Two qubits with Heisenberg exchange, and one mode with transverse coupling

With Pauli matrices X, Y, Z and an untruncated oscillator a, in units of a's quantum,
H = X₁X₂ + Y₁Y₂ + Z₁Z₂ + a†a + 0.8X₁(a + a†).
Bound the ground energy E from below, by sums of squares and by constraints on the ground state's moments.

Bounds are rounded outwards (lower ones down, upper ones up). Gaps and percentages come from the printed numbers, unless stated otherwise.

H is real and commutes with X₁X₂ and Y₁Y₂(−1)^(a†a). A Ritz state with up to 8 quanta gives E ≤ −3.14379773, which is S ≈ 0.144 below the uncoupled level at −3.000. Dropping the square A†A with A = 0.8X₁ + a leaves −0.64 + X₁X₂ + Y₁Y₂ + Z₁Z₂, so E ≥ −3.6400, a gap of 3.4 S.

Any other squares A†A may be dropped too, if what remains acts on the qubits alone. Letting A combine a, a† and qubit operators of the same symmetry gives −3.1526, closing 98% of that gap. Further terms in A, the best pair first, with the runners-up in brackets:
Y₁Y₂a and Y₁Y₂a†: −3.14465, 99.8% closed (in their place, the pair with Z₁Z₂a would reach about −3.14465 and that with X₁X₂a −3.15255).

Pruned and rounded, such a certificate is H = R + Σ Qᵢⱼvᵢ†vⱼ, with Q positive semidefinite and given by its lower triangle:
v = (X₁, X₂, iY₁Z₂, iZ₁Y₂, a, a†),
Q = [0.946; 0.086, 0.339; −0.364, 0.136, 0.448; 0.364, −0.136, −0.016, 0.448; 0.606, 0.117, −0.153, 0.153, 0.884; 0.194, −0.117, −0.153, 0.153, 0, 0.116].
Expanding reproduces H's terms with oscillators, here up to adjoints:
X₁a: 0.606 + 0.194 = 0.8
a†a: 0.884 + 0.116 = 1
X₂a: 0.117 − 0.117 = 0
iY₁Z₂a: 0.153 − 0.153 = 0
iZ₁Y₂a: −0.153 + 0.153 = 0
What remains is R = −2.297 + 0.86X₁X₂, whose lowest eigenvalue gives E ≥ −3.157. This short version closes 97% of the first gap.

Allowing every A that is linear in the oscillator is the same as minimizing ⟨H⟩ over moments of degree 2 with all ⟨A†A⟩ ≥ 0, and gives −3.14465. An eigenstate also has ⟨[H, O]⟩ = 0, which that optimum violates. Of the most violated cases, these four gain most, with shares from unrounded bounds:
[H, X₁a] = −0.8 − X₁a + 2i(Y₁Z₂a − Z₁Y₂a) has the mean 0.0064. Imposed alone, it closes 1.3% of what is left.
[H, X₂a] = −0.8X₁X₂ − X₂a − 2i(Y₁Z₂a − Z₁Y₂a) has the mean −0.0064. Imposed alone, it closes 1.3% of what is left.
[H, iZ₁Y₂a] = 0.8Y₁Y₂ − 2(X₁a − X₂a) − iZ₁Y₂a + 1.6(Y₁Y₂a² + Y₁Y₂a†a) has the mean −0.0064. Imposed alone, it closes under 1% of what is left.
[H, iY₁Z₂a] = −0.8Z₁Z₂ + 2(X₁a − X₂a) − iY₁Z₂a − 1.6(Z₁Z₂a² + Z₁Z₂a†a) has the mean 0.0064. Imposed alone, it closes under 1% of what is left.
A ground state has ⟨O†[H, O]⟩ ≥ 0 as well, since O cannot lower its energy. One case limits the fourth moment:
O = a²: ⟨1.6X₁a†²a + 2a†²a²⟩ ≤ 0.

In the table O runs over the products whose commutator fits the degree, and ⟨Oᵢ†[H, Oⱼ]⟩ is a positive matrix.
constraints | moments | lower bound | gap/S | time
degree 2: squares | 15 | −3.14465 | 0.0059 | 10 ms
and [H, O] | 15 | −3.14413 | 0.0023 | 9 ms
and O†[H, O] | 15 | −3.14413 | 0.0023 | 20 ms
degree 4: squares alone | 35 | −3.14465 | 0.0059 | 20 ms
and O†[H, O] for O = a² | 35 | −3.1438040 | 4.4e-5 | 20 ms
and [H, O] | 35 | −3.1438010 | 2.3e-5 | 20 ms
and O†[H, O] | 35 | −3.14379785* | 8.3e-7 | 50 ms
*Proved, but the solver was too inaccurate to tell whether these constraints give more.
Squares of degree 4 alone gain nothing, as their quartic terms cannot cancel. The solver's residuals are bounded with the ground state's ‖aᵏψ‖ ≤ 0.8ᵏ, which follows from taking those powers for O. Maximizing ⟨H⟩ under the last row's constraints gives E ≤ −3.1437976 with no trial state.

With ⟨H⟩ held below the Ritz bound, the sixth row encloses these moments of the equal mixture of ground states:
moment | first row's optimum (uncertified) | proved
⟨X₁X₂⟩ | −1.000 | [−1.0000, −0.9999]
⟨Y₁Y₂⟩ | −0.936 | [−0.9372, −0.9370]
⟨Z₁Z₂⟩ | −0.936 | [−0.9372, −0.9370]
⟨X₁a⟩ | −0.207 | [−0.2036, −0.2035]
⟨a²⟩ | 0.166 | [0.1628, 0.1629]
⟨a†a⟩ | 0.059 | [0.0561, 0.0562]